Electrons at fillings 1/7, 1/3 and 3/7 of bilayer graphene's N = 2 Landau level, with Rytova–Keldysh screening

Spin-polarized electrons on the infinite plane are confined to bilayer graphene's N = 2 Landau level, with ν particles per flux quantum. Lengths are in magnetic lengths ℓ, and energies in e²/ℓ. The sheet is polarizable, with screening length 2. The pair potential is v(r) = ∫₀^∞ exp(−z) dz/√(r² + 4z²), with transform v̂(k) = 2π/(k(1 + 2k)). The level's form factor is F = 1 − (1/2)x + (1/16)x², with x = k². We bound ε, the least interaction energy per particle less the uniform mean field, in this projected model.

Bounds are rounded outwards: lower ones and their terms down, and upper ones (the trial states' energies) up. Gaps and percentages come from the printed numbers.

The guiding centres Rⱼ have a structure factor s = ⟨|Σⱼ exp(ik·Rⱼ)|²⟩/N ≥ 0, averaged over angles and without the mean density's peak. Write x = k² and [f] = ∫s f exp(−x/2) dx. A particle has on average aₘ = 2ν − 2(−1)ᵐ + [Lₘ] ≥ 0 partners of relative angular momentum m, with Laguerre's Lₘ(x). The statistics make aₘ = 0 for even m. With U = (1 − (1/2)x + (1/16)x²)² v̂/(4π), ε = ε₀ + [U]/2, where ε₀ = −½∫U exp(−x/2) dx = −0.21053, rounded down. Since s ≥ 0, any W ≤ U has [W] ≤ [U]. A certificate is a W whose moment the constraints bound from below. Interval arithmetic proves each inequality for all x > 0.

Those are the pair constraints. For three-fermion operators O, ⟨O†O + OO†⟩ ≥ 0 gives matrix conditions on the same unknowns. T2 is for a pair with odd m and a hole with angular momentum j about it, up to some m + j. Its diagonal is aₘ/4 + [ψ] ≥ 1, where ψ = 2(i!/(i + l)!) xˡ Lᵢ⁽ˡ⁾(x)² exp(−x/2), i = min(m, j) and l = |m − j|. T1 is for three particles, up to some total angular momentum, and starts with 3a₁ + a₃ ≥ 16 − 16/(3ν).

ν = 1/7.
W = 0.0993L₀ + 0.06409L₁ + 0.04027L₂ + 0.02196L₃ + 0.01368L₄ + 0.00666L₅ + 0.00274L₆ + 0.00093L₇ = 0.24963 − 0.32148x + 0.31546x²/2 − 0.23063x³/6 + 0.12063x⁴/24 − 0.04263x⁵/120 + 0.00925x⁶/720 − 0.00093x⁷/5040 ≤ U

x | 0.5 | 1.1 | 2 | 4.2 | 7 | 9.8 | 15
U | 0.1717 | 0.0425 | 0.0058 | 3×10⁻⁷ | 0.0095 | 0.0972 | 0.8442
W | 0.1238 | 0.0425 | −0.0001 | −0.00005 | 0.0005 | 0.0971 | 0.6835

So [W] = 0.1247 − 0.49926ν + 0.06409a₁ + 0.02196a₃ + 0.00666a₅ + 0.00093a₇, and ε ≥ −0.21053 + 0.02668 = −0.18385.

ν = 1/3.
W = 0.0182L₀ + 0.00918L₁ + 0.00486L₂ + 0.00117L₄ + 0.00014L₅ = 0.03355 − 0.02428x + 0.01328x²/2 − 0.00608x³/6 + 0.00187x⁴/24 − 0.00014x⁵/120 ≤ U

x | 0.5 | 1 | 2.4 | 4 | 7.8 | 10 | 15 | 23.3
U | 0.1717 | 0.0527 | 0.0020 | 0 | 0.0221 | 0.1093 | 0.8442 | 5.269
W | 0.0229 | 0.0150 | 0.0020 | −0.0034 | 0.0220 | 0.1039 | 0.8019 | 5.207

So [W] = 0.02982 − 0.0671ν + 0.00918a₁ + 0.00014a₅, and ε ≥ −0.21053 + 0.00372 = −0.20681.

ν = 3/7.
W = 0.01138L₀ + 0.0056L₁ + 0.00367L₂ + 0.00127L₄ + 0.00016L₅ = 0.02208 − 0.01882x + 0.01289x²/2 − 0.00668x³/6 + 0.00207x⁴/24 − 0.00016x⁵/120 ≤ U

x | 0.5 | 1 | 2 | 2.9 | 4 | 6.2 | 10 | 15
U | 0.1717 | 0.0527 | 0.0058 | 0.0004 | 0 | 0.0031 | 0.1093 | 0.8442
W | 0.0141 | 0.0087 | 0.0027 | 0.0004 | −0.0006 | 0.0030 | 0.0942 | 0.7863

So [W] = 0.02112 − 0.04416ν + 0.0056a₁ + 0.00016a₅, and ε ≥ −0.21053 + 0.00109 = −0.20944.

Upper bounds come from Hartree–Fock states. Uniform occupation gives νε₀, and each density wave adds its direct energy less its exchange.

State | ν = 1/7 | ν = 1/3 | ν = 3/7
uniform occupation | −0.0300 | −0.0701 | −0.0902
stripes | −0.1496 (period 6.3) | −0.1779 (period 5) | −0.1843 (period 4.8)
triangular Wigner crystal | −0.1751 | −0.1907 | −0.1918
triangular crystal of 2-particle bubbles | −0.1276 | −0.1826 | −0.1897
triangular crystal of 3-particle bubbles | −0.0746 | −0.1659 | −0.1820
triangular crystal of 4-particle bubbles | – | −0.1458 | −0.1710

Optimized lower bounds follow, first from the pair constraints up to a given m, and last with one group of them left out.

Constraints | ν = 1/7 | ν = 1/3 | ν = 3/7 | Time
s ≥ 0 alone | −0.2106 | −0.2106 | −0.2106 | –
m ≤ 1 | −0.2085 | −0.2104 | −0.2106 | 0.08 s
m ≤ 3 | −0.1969 | −0.2079 | −0.2101 | 0.1 s
m ≤ 5 | −0.1874 | −0.2068 | −0.2095 | 0.07 s
m ≤ 7 | −0.1839 | −0.2065 | −0.2094 | 0.09 s
m ≤ 11 | −0.1824 | −0.2064 | −0.2093 | 0.1 s
m ≤ 15 | −0.1824 | −0.2063 | −0.2093 | 0.3 s
m ≤ 19 | −0.1824 | −0.2063 | −0.2093 | 0.3 s
pairs and T1 to 15 | −0.1824 | −0.2063 | −0.2089 | 0.5 s
pairs and T2 to 4 | −0.1824 | −0.2063 | −0.2093 | 0.4 s
pairs and T2 to 10 | −0.1824 | −0.2053 | −0.2066 | 1.1 s
pairs and T1 to 15 and T2 to 16 | −0.1822 | −0.2037 | −0.2056 | 3.1 s
m ≤ 19 without the statistics' zeros | −0.1824 | −0.2066 | −0.2094 | –
m ≤ 19 without aₘ ≥ 0 | −0.2102 | −0.2103 | −0.2103 | –

With gaps relative to the best trial state's gain over uniform occupation:
At ν = 1/7, −0.1822 ≤ ε ≤ −0.1751 (4.9%); T1 and T2 close 2.7% of the gap that pairs leave.
At ν = 1/3, −0.2037 ≤ ε ≤ −0.1907 (11%); T1 and T2 close 17% of the gap that pairs leave.
At ν = 3/7, −0.2056 ≤ ε ≤ −0.1918 (14%); T1 and T2 close 21% of the gap that pairs leave.

The first amplitudes at the relaxations' optima are uncertified, and 0 means under 0.0005.

m | 1 | 3 | 5 | 7
pseudopotential Vₘ | 0.321 | 0.244 | 0.201 | 0.174
ν = 1/7: aₘ with pair constraints | 0 | 0 | 0 | 0
with T1 and T2 | 0 | 0 | 0 | 0
in the best trial state | 0 | 0.01 | 0.10 | 0.39
ν = 1/3: aₘ with pair constraints | 0 | 0.53 | 4.30 | 1.66
with T1 and T2 | 0 | 1.65 | 1.91 | 0.77
in the best trial state | 0.28 | 1.40 | 2.08 | 1.52
ν = 3/7: aₘ with pair constraints | 0 | 3.42 | 1.14 | 3.35
with T1 and T2 | 0.30 | 2.84 | 1.86 | 1.04
in the best trial state | 0.74 | 2.21 | 2.08 | 1.27